Two strictly correlated electrons in a dot of 12 squares

In the continuous plane, the density ρ is constant on unit squares, listed with their lowest corners: A (2,0) 0.1, B (2,1) 0.1, C (2,2) 0.1, D (1,3) 0.1, E (2,3) 0.2, F (3,3) 0.7, G (0,4) 0.1, H (1,4) 0.1, J (2,4) 0.1, K (3,4) 0.2, L (1,5) 0.1, M (2,5) 0.1. Pairs at distance d repel with w = 1/√(d² + 1). V is the least mean repulsion of any plan, a joint distribution of the 2 positions with density ρ.

Bounds on V are rounded outwards (lower ones down, upper ones up), and the constant κ is rounded up. Gaps come from the printed numbers.

With ∫rρ = (5.4, 7.3) and ∫r²ρ ≈ 45.733, the mean d² of a pair is at most about 2(45.733 − 82.45/2) = 9.016, which would need a fixed centre of mass. As w is falling and convex in d², V ≥ 0.315.

A plan on cell centres becomes a continuous one, with the same distances, when all particles slide together across their cells. This one gives V ≤ 0.419:
probability | cells | d² | repulsion, rounded
0.1 | AE | 9 | 0.316
0.1 | BF | 5 | 0.408
0.1 | CK | 5 | 0.408
0.1 | DF | 4 | 0.447
0.1 | EK | 2 | 0.577
0.1 | FG | 10 | 0.302
0.1 | FH | 5 | 0.408
0.1 | FJ | 2 | 0.577
0.1 | FL | 8 | 0.333
0.1 | FM | 5 | 0.408

For a lower bound, take any plan and round each coordinate up or down at random, independently and without bias, to a mesh of spacing h. That adds a variance of h²/6 on average, so if w″ ≤ κ the repulsion rises by at most κh²/6 for each pair and axis, or κh²/3 in all. Here w″ peaks at d² = 1.5, and κ = 0.203 suffices. Whatever the plan, each cell's weight goes equally to its corners, giving node occupations m. So for any potential u on the nodes, the rounded plan costs at least the mesh bound, Σmu + min(repulsion − Σu), minimized over all their configurations. For h = 1, with an optimal u rounded:
y = 0, x = 2, 3: m = 0.025, 0.025; u = 0, 0.007
y = 1, x = 2, 3: m = 0.05, 0.05; u = 0.066, 0.081
y = 2, x = 2, 3: m = 0.05, 0.05; u = 0.173, 0.212
y = 3, x = 1, 2, 3, 4: m = 0.025, 0.1, 0.25, 0.175; u = 0.164, 0.27, 0.342, 0.272
y = 4, x = 0, 1, 2, 3, 4: m = 0.025, 0.075, 0.125, 0.3, 0.225; u = 0.081, 0.178, 0.309, 0.409, 0.311
y = 5, x = 0, 1, 2, 3, 4: m = 0.025, 0.075, 0.1, 0.1, 0.05; u = 0.066, 0.164, 0.234, 0.278, 0.236
y = 6, x = 1, 2, 3: m = 0.025, 0.05, 0.025; u = 0.098, 0.132, 0.147
Rounded down, Σmu is 0.5273 and the minimum is −0.1738, with particles at (3, 2) and (3, 4).

Finer meshes, with upper bounds from sliding plans across cells of side h (the best of which stands for V in gap/V), give
h | nodes | mesh bound | κh²/3, rounded up | V ≥ | V ≤ | gap/V | time
1 | 23 | 0.353 | 0.068 | 0.285 | 0.419 | 36% | 0.02 s
1/2 | 69 | 0.369 | 0.017 | 0.352 | 0.385 | 8.8% | 0.02 s
1/3 | 139 | 0.3722 | 0.0076 | 0.3646 | 0.3794 | 3.9% | 0.05 s
1/4 | 233 | 0.3736 | 0.0043 | 0.3693 | 0.3774 | 2.2% | 0.09 s
1/6 | 493 | 0.3744 | 0.0019 | 0.3725 | 0.3761 | 0.96% | 0.4 s
1/8 | 849 | 0.37467 | 0.00106 | 0.37361 | 0.37567 | 0.55% | 1 s

Averages over the finest plan (uncertified):
one electron in | its partner's position | distance
A, around (2.5, 0.5) | (3.0, 3.8) | 3.4
B, around (2.5, 1.5) | (3.2, 4.1) | 2.8
C, around (2.5, 2.5) | (3.4, 4.5) | 2.3
D, around (1.5, 3.5) | (3.7, 3.8) | 2.3
E, around (2.5, 3.5) | (3.5, 3.4) | 2.3
F, around (3.5, 3.5) | (1.7, 4.1) | 2.6
G, around (0.5, 4.5) | (3.4, 3.6) | 3.0
H, around (1.5, 4.5) | (3.7, 3.4) | 2.5
J, around (2.5, 4.5) | (3.5, 2.7) | 2.2
K, around (3.5, 4.5) | (2.5, 2.6) | 2.3
L, around (1.5, 5.5) | (3.3, 3.4) | 2.8
M, around (2.5, 5.5) | (3.1, 3.2) | 2.5